Ground state of 12 particles with the Riesz repulsion 1/r² in a hard-walled disc

12 identical classical particles are confined to the disc ρ ≤ 1 in 2 dimensions. Each of the 66 pairs adds v = 1/r², with r the straight-line distance. Enclose the lowest energy E₀ over all configurations.

Bounds, including the cost of any other n, are rounded outwards (lower ones down, upper ones up) after allowing for numerical error, which can move even a round value. Gaps come from the printed bounds, and shares of the gap are rounded so that they add up.

The tangent in r² at r = 1.48 gives v ≥ 0.91307 − 0.20843r² (rounded outwards). All points lie in a ball of squared radius 1, so Σ_pairs r² ≤ 144, and E₀ ≥ 30.2. A regular 12-gon at ρ = 1 has the distances 0.518, 1, 1.414, 1.732, 1.932, 2. Unrounded, they give v = 3.7321, 1.0000, 0.50000, 0.33333, 0.26795, 0.25000, so E₀ ≤ 71.51.

The best of 600 numerical descents (2 mirror lines), with its particles grouped by ρ, and with distances and energies from the unrounded positions:
particles | ρ | azimuths φ (°) | nearest r | Σv within
2 | 0.319 | 161 341 | 0.639 | 2.450
10 | 1 | 0 36 71 107 143 180 216 251 287 323 | 0.61 to 0.62 | 41.284
Pairs between rows add 22.205. The total, verified and rounded up, gives E₀ ≤ 65.939.

Let K(x, x′) = Σ_m K_m(ρ, ρ′) cos m(φ − φ′). If each K_m is a positive semidefinite form in a few functions of ρ, then Σ_ij K, with i = j included, is a sum of squares. Subtracting it and sharing the one-body terms among the pairs gives E₀ ≥ 66 min [v − 2K(x, x′) + W(x) + W(x′)] with W = −K(x, x)/11. With functions adapted to the trial configuration above, a semidefinite program picks K at sampled positions, and the minimum is then bounded rigorously on small cells that cover all positions. Its dual, the relaxed optimum, is a pair distribution that no configuration need have. The table gives its (uncertified) particle count and mean ρ in zones cut midway between the rows above. Gaps are relative to 12a|v′(a)| = 63.9, with a = 0.613 the median nearest distance.
functions for m = 0, 1, … | relaxed optimum | lower bound | gap | seconds
3 1 1 1 | 0.01 at 0.33, 11.99 at 1 | 50.4 | 24% | 4.9
4 2 2 1 1 | 1 at 0.01, 11 at 1 | 57.14 | 14% | 5.5
5 3 3 2 2 1 1 1 | 1 at ≈0, 11 at 1 | 64.992 | 1.5% | 5.2
6 5 4 4 3 3 2 2 2 1 1 1 | 1.64 at 0.25, 10.36 at 1 | 65.846 | 0.15% | 7.4
8 7 6 6 5 5 4 4 3 3 2 2 2 2 1 1 1 | 1.67 at 0.26, 10.33 at 1 | 65.872 | 0.10% | 5.8

A harmonic costs nothing on a thin ring where its own sum vanishes. On the trial's largest row, the unrounded angles give Σ_ij cos m(φ − φ′) = 0, 0.02, 0, 0.001, 0, 0.004, 0, 0.32, 0, 98.95, 0, 0.76, 0, 0.01 for m = 1 to 14. Of the best kernel's gap of 0.067 (with shares from unrounded values), 29% is the trial's Σ_ij K, led by m = 2 (16%) and m = 8 (11%). Passing from sampled positions to whole cells loses 14%, and the rest is pairs above the minimum.

The number n of particles with ρ < 0.65625 is 2 in the trial and 1.67 in the best kernel's relaxed optimum. Once n is fixed, pairs with two, one or no particles there can have separate minima. For n = 2 a new kernel gives 1 × 0.389536 + 20 × 1.136611 + 45 × 0.950681 ≥ 65.902. One more kernel is made for n = 0 to 1 together and one for n = 3 to 12 together (21 s in all), and each n takes the best bound from any kernel, the earlier ones included:
n | E, at least
0 | 70.475
1 | 65.990
2 | 65.902
3 | 68.229
4 | 71.355
5 to 12 | 74.589
Every ground state thus has n = 2, and any other n costs at least 0.051 more. In all, 65.902 ≤ E₀ ≤ 65.939, a gap of 0.058% against the tangent's 56%.